Delsarte–Yudin and Cohn–Woo three-point bounds for 24 particles on the sphere S¹⁵ with the logarithmic repulsion −ln r

N = 24 classical particles lie on the unit sphere in ℝ¹⁶, and r is the chord between two. The energy E sums −ln r over all 276 pairs, and E₀ is its minimum.

Bounds are rounded outwards (lower ones down, upper ones up). The percentages that pairs and triples leave or close come from the printed bounds.

With t = x·y = 1 − r²/2, a pair has f(t) = −½ ln(2 − 2t). The zonal polynomials of S¹⁵ are P₁ = t, P₂ = (16t² − 1)/15, P₃ = (6t³ − t)/5, P₄ = (120t⁴ − 36t² + 1)/85, … By the addition theorem, each structure factor S_k = 1 + (1/12) Σ_pairs P_k(t) is a sum of squares. For h = Σ c_k P_k,
E = 288 c₀ − 12 h(1) + Σ_pairs (f − h) + 12 Σ_(k≥1) c_k S_k,
so E₀ ≥ 288 c₀ − 12 h(1) if h ≤ f and c₁, c₂, … ≥ 0.

Where should h touch f? The uniform moments are ⟨t^j⟩ = 0, 1/16, 0, … If S₁ to S_m vanished, a particle's 23 partners would have Σ t^j = 24⟨t^j⟩ − 1 = −1, 1/2, −1, … up to j = m. Rule m, the Gauss or Radau quadrature for these sums, puts w partners at each root t of a polynomial. As f's derivatives are nonnegative, its Hermite interpolant there is an h ≤ f. Each has c_k ≥ 0, and proves E₀ ≥ 12 Σ w f. The last column is the rule's own 1 + Σ w P_(m+1)(t), which no real configuration can make negative. All entries are calculated from the unrounded t and w.
m | polynomial | t (w) | f(t) | lower bound | S_(m+1)
1 | 23t + 1 | −1/23 (23) | −0.3679 | −101.53 | −0.49
2 | (t + 1)(44t + 1) | −1 (0.49), −0.023 (22.51) | −0.6931, −0.3578 | −100.721 | 0.61
At m = 3, 14t² + 30t + 1 has a root outside (−1, 1). Rule 2 has S₄ = 1.7, S₅ = 0.48, S₆ = 1.4, S₇ = 0.52, S₈ = 1.5, and nothing negative up to k = 14, so by duality those degrees add nothing.

For an explicit h of degree 2, round the nodes to −1, 0, 0 (doubled where h is tangent). Calculated unrounded and shown to 5 decimals, f's divided differences are
order 0: −0.69315, −0.34657, −0.34657
order 1: 0.34657, 0.5
order 2: 0.15343
h = −0.69315 + 0.34657(t + 1) + 0.15343(t + 1)t
= −0.34657 + 0.5t + 0.15343t²
= −0.33698 + 0.5 P₁ + 0.14384 P₂.
Here f − h = (t + 1)t² f⁽³⁾(ξ)/6 ≥ 0, h(1) = 0.3069 and E₀ ≥ −100.74.

Could real particles follow rule 2? Call its shells A, B. The polynomials ℓ_a = Σ ℓ_ak P_k that are 1 on shell a and 0 on the others are −0.0233 − 1.0233 P₁, 1.0233 + 1.0233 P₁. Sums of their products would be uniform averages, so a pair in shell c, at t, would carry 24 Σ ℓ_ak ℓ_bk P_k(t)/n_k − ℓ_a(1)δ_bc − ℓ_b(1)δ_ac triangles with the other sides a and b, where n_k = 1, 16 counts harmonics. The table uses the unrounded t and ℓ.
ab on c | Gram determinant | count
AA on A | −4 | 0.535
AB on A | −1.046 | −1.047
BB on A | −0.002 | 23.559
AA on B | −1.046 | −0.023
AB on B | −0.002 | 0.511
BB on B | 0.998 | 21.001
The count is negative for AB on A and AA on B. The count is positive, although a negative determinant forbids the triangle, for AA on A, BB on A and AB on B.

For three distinct particles x, y, z let u = x·y, v = x·z, p = y·z − uv and q = (1 − u²)(1 − v²). The zonal polynomials of the azimuths about x become Q₀ = 1, Q₁ = p, Q₂ = (15p² − q)/14, Q₃ = (17p³ − 3pq)/14, Q₄ = (323p⁴ − 102p²q + 3q²)/224, Q₅ = (399p⁵ − 190p³q + 15pq²)/224, … Averaged over triples, M_k[i, j] = 22⟨u^i v^j Q_k⟩ + ⟨u^(i+j) (1 − u²)^k⟩ is positive semidefinite, by the same addition theorem, and the Gram determinant requires q ≥ p². A semidefinite program adds this up to total degree D, and interval arithmetic verifies its bound.
D | moments | nearest shells t (w) with w > 0.06, uncertified | lower bound | seconds
4 | 10 | −1 (0.5), −0.03 (21.8), 0.09 (0.7) | −100.692 | 0.05
6 | 22 | −0.91 (0.6), −0.04 (9.8), −0.002 (12.6) | −100.650 | 0.2
8 | 40 | −1 (0.3), −0.96 (0.2), −0.23 (2.1), −0.01 (20.5) | −100.5995 | 0.1
10 | 66 | −1 (0.4), −0.19 (3.2), 0 (19.4) | −100.5990 | 0.7
12 | 101 | −1 (0.4), −0.19 (3.2), 0 (19.4) | no gain | 0.8
14 | 146 | −1 (0.4), −0.19 (3.2), 0 (19.4) | no gain | 2.5

The best of 1000 numerical descents has, numerically, the same distances around every particle. Its pairs lie at t = −1/2 (×24), 0 (×252), where f = −0.5493, −0.3466. Its verified energy gives −100.5990 ≤ E₀ ≤ −100.5198. Random positions average −90.901, so the correlation energy (the amount that the upper bound saves) is 9.619. Pairs alone leave 2.1% of the correlation energy. Triples close 14.4% of that at D = 4, 35.3% at D = 6, 60.4% at D = 8, 60.6% at D = 10, 60.6% at D = 12 and 60.6% at D = 14, leaving 0.82%.

At D = 8 the gain over pairs (uncertified) falls to 18% without M₁ and 9% without M₂. It stays above 95% without any one of q ≥ p², M₀, M₃ and M₄. At D = 10, S₁ to S₄ are 0, 0.026, 0.68, 1.6 in the relaxed optimum (where 0 means under 10⁻⁴) and 0, 0, 0.90, 1.2 in the trial. On the trial, the certificate's slack comes from M₂ (59%), pairs off the contacts (34%), penalized triangles (7%) and smaller terms (under 1%). No pair's slack can exceed the gap, so interval bounds on it show that a ground state has every r ≥ 0.35.